Ring puckering of siletane

Let x measure the puckering of the four-membered ring in siletane (SMILES C1C[SiH2]C1), as mass-weighted distance from planarity along a relaxed path, in units of 2.1 √u Å. In cm⁻¹, on the whole line,

H = −3.82 d²/dx² + V, V = −1254.2x² + 631.1x⁴.

V was fitted to MP2/def2-TZVP energies for |x| ≤ 1.4 (rms error 2 cm⁻¹); the rounded numbers define H. Bound the lowest even and odd levels, E₀ and E₁, and their difference δ. All claims are about this model, not about experiment.

Bounds, including derived ones and any figure marked "at most", are rounded outwards (lower ones down, upper ones up). Ratios and the percentage come from the printed numbers.

V has minima of −623.13 at x = ±0.997, with harmonic quantum 195.8. A tangent to V as a function of x² is an oscillator that lies under it:

V ≈ −624.05 + 0.93168x² + 631.1(x² − 0.9944)².

Dropping the last term gives E₀ ≥ −622.2, from −624.05 + √(3.82·0.93168). That falls short of the best upper bound below by 99% of the zero-point energy, 95.88. The tangent at x² = 1 gives E₁ ≥ −614.6, from −631.10 + 3√(3.82·8).

Bazley and Fox keep part of what was dropped: R² ≥ RPR for any projector P. For that take

V = −2278.271 + 1143.98x² + 631.1(x² − 1.9)².

Its oscillator has states |n⟩ at −2278.271 + 66.1060(2n + 1), and R = x² − 1.9 has ⟨n|R|n⟩ = 0.02889(2n + 1) − 1.9 and ⟨n + 2|R|n⟩ = 0.02889√((n + 1)(n + 2)). The rest of V is 631.1R². With P on the first N states of a given parity, only finitely many levels move. For N = 1, R|0⟩ = −1.871|0⟩ + 0.04086|2⟩, so the even block is

[−2.7, −48.3; −48.3, −1946.7],

with lowest eigenvalue at least −1948; the first unmoved even level is −1683. The smaller of the two bounds E₀, and is still below the tangent bound. Upper ends in the table are Ritz values in the same N + 1 states.

The width, and δ, are taken from the bounds on E₀ and E₁ before rounding.

N | E₀ | width of E₀ | δ | time
1 | [−1948, −92] | 1900 | ≤ 1800 | 9 ms
3 | [−1422, −334] | 1100 | ≤ 1100 | 10 ms
6 | [−659, −516] | 140 | ≤ 140 | 10 ms
9 | [−527.53, −527.22] | 0.30 | ≤ 0.29 | 20 ms
12 | [−527.25444, −527.25393] | 0.00051 | ≤ 0.00054 | 20 ms
15 | [−527.2540024, −527.2540016] | 7.2×10⁻⁷ | [8.80×10⁻⁵, 8.97×10⁻⁵] | 20 ms
18 | [−527.2540018, −527.2540016] | 8.0×10⁻⁹ | [8.88928×10⁻⁵, 8.89017×10⁻⁵] | 30 ms

The two brackets separate at N = 15. At N = 6 the lower bound on E₀ is off by at most 140 and the upper one by at most 12. The last row also gives E₂ in [−344.44652, −344.44651] and E₃ in [−344.43273, −344.43272]. Since E₀ < V(0) = 0, the ground state of siletane dips at planarity; the higher eigenvalues of the last row's matrices show that exactly 8 levels lie below the barrier. The splitting is 2.6649 to 2.6653 MHz. E₃ − E₂ is 160 times δ. The semiclassical estimate 195.8·exp(−13.446)/√(eπ) = 9.70×10⁻⁵, with the barrier integral at the harmonic level, is 1.09 times δ.

With the same V and other masses, and R chosen afresh for each:

change | kinetic coefficient | N | E₀ | δ | lower end/8.88928×10⁻⁵
D for H throughout | 2.36 | 25 | [−547.418, −547.417] | [7.8628×10⁻⁷, 7.8629×10⁻⁷] | 0.00885
T for H throughout | 1.71 | 25 | [−558.520, −558.519] | [1.6768×10⁻⁸, 1.6770×10⁻⁸] | 0.000189

Gaps and ratios use the printed bounds unless stated. Intermediate decimals and uncertified values are each rounded from full precision. The final bounds are the row N = 18, and the worked block is the row N = 1.